Zero-point energy of ¹³³Cs¹⁶O⁻ from local energies

The ³Π state of ¹³³Cs¹⁶O⁻, not rotating and with electron spin ignored, is modelled in cm⁻¹ on the whole line by

H = −1.7 d²/dx² + V, V = 9730y² + 300y⁴, y = 1 − e⁻ˣ < 1.

Here x = 1.2(r − 2.68) for a bond length r in Å, and the reduced mass 14.277 u gives the kinetic coefficient K = 1.7. V was fitted to CCSD(T)/def2-TZVPPD energies from 2.34 to 3.24 Å (rms error 2 cm⁻¹ about its unrounded minimum) and made to keep a single well outside that range; the rounded numbers define H.

Enclose the lowest eigenvalue E₀, and test the spectroscopic formulas for ¹³³Cs¹⁶O⁻ against it. All claims are about this model, not about experiment.

Bounds, including any figure marked "at least", are rounded outwards (lower ones down, upper ones up). Slacks and percentages come from the printed numbers.

Expanding, V = 9730(x² − x³ + 0.6142x⁴ + …). Perturbation theory then gives levels Y₀₀ + ωₑ(v + ½) − ωₑxₑ(v + ½)², with ωₑ = 2√(1.7·9730) = 257.223638, ωₑxₑ = 1.621377 and Dunham's constant Y₀₀ = 0.019656.

A Morse curve D(y − η)² has levels (2v + 1)√(KD)(1 − η) − K(v + ½)². With D = 9734 and η = 0, V minus that curve is about −4y² + 300y⁴, which is at least −0.014 (lowest at y = 0.082). So

E₀ ≥ √(1.7·9734) − 1.7/4 − 0.014 ≥ 128.199.

For A = d/dx + W(y), H = K A†A + U with U = V − KW² + K(1 − y)dW/dy, so E₀ ≥ min U. A linear W repeats the Morse comparison. A term wy² in W keeps U bounded below for |w| < √(300/1.7) = 13.3. Take

W = −0.5 + 75.67y,
U ≈ 128.214 − 4.113y² + 300y⁴.

U has minima 128.1999 at y = −0.083 and 128.1999 at y = 0.083, so E₀ ≥ 128.199. That is no real gain over the Morse bound. It is still 0.027 under the best upper bound below, 128.2259291. In an uncertified grid solution the discarded K⟨A†A⟩ accounts for 1.5×10⁻⁵ cm⁻¹, and the rest is the mean of U above the bound.

From above, take φ = exp(−75.2x − 75.7e⁻ˣ). Integrating by parts, 151.4⟨yⁿ⁺¹⟩ = (1 − n)⟨yⁿ⟩ + n⟨yⁿ⁻¹⟩, so ⟨y⟩ = 0.006605, ⟨y²⟩ = 0.006605019815, ⟨y³⟩ = 4.363×10⁻⁵ and ⟨y⁴⟩ = 0.0001303026. The kinetic energy is 1.7·75.2/2, and

E₀ ≤ ⟨H⟩ ≈ 63.92000000 + 64.26684280 + 0.03909077, at most 128.2259336.

The local energy Hφ/φ ≈ 128.265 − 11.83y² + 300y⁴ has variance σ² = 0.0046755. Also V ≥ 9740y² − 0.1, which puts E₁ above 382.1. Temple's inequality, E₀ ≥ ⟨H⟩ − σ²/(E₁ − ⟨H⟩), then lowers ⟨H⟩ by 0.0046755/(382.1 − 128.2259336) ≈ 0.00001842, to E₀ ≥ 128.2259151.

Now multiply φ by a polynomial F(y). Any positive ψ gives Barta's bound E₀ ≥ min Hψ/ψ, which is the factorization with W = −ψ′/ψ; a linear program chooses F for it. Temple's bound uses the F of lowest energy (Ritz's). Each slack is the distance below 128.2259291, relative to the anharmonic shift |E₀ − ωₑ/2| = 0.386.

degree ≤ | Barta | slack | Temple | slack | Ritz (upper) | time
0 | 128.148 | 20% | 128.2259151 | 0.0036% | 128.2259336 | 100 ms
2 | 128.199 | 7.0% | 128.225915 | 0.0037% | 128.2259333 | 400 ms
4 | 128.200 | 6.7% | 128.2259286 | 0.00013% | 128.2259292 | 500 ms
6 | 128.22544 | 0.13% | 128.2259290 | 2.6×10⁻⁵% | 128.2259291 | 800 ms
8 | 128.2259194 | 0.0025% | 128.2259290 | 2.6×10⁻⁵% | 128.2259291 | 1.2 s

Barta's certificate for degree ≤ 4 is F = 1 + 0.00016y + 0.016y² + 0.0178y³ + 0.002y⁴. Its local energy dips to 128.2006 at y = −0.082 and 128.2006 at y = 0.072, while φ has an rms width of 0.081 in y. Sturm's theorem shows that neither F nor (H − 128.2)(Fφ)/φ has a root with y ≤ 1.

Barta's bound passes Temple's for φ alone at degree 8. For ¹³³Cs¹⁶O⁻ the best enclosure is 128.2259290 ≤ E₀ ≤ 128.2259291 cm⁻¹. Hence ωₑ/2 = 128.612 is too high by at least 0.38, ωₑ/2 − ωₑxₑ/4 = 128.2065 is too low by at least 0.019 and ωₑ/2 − ωₑxₑ/4 + Y₀₀ = 128.226131 is too high by at least 0.00020.

Gaps and ratios use the printed bounds unless stated. Intermediate decimals and uncertified values are each rounded from full precision, but the tested formulas use the printed constants. The final lower bound is the table's at degree 6, and the worked certificates are lower rungs.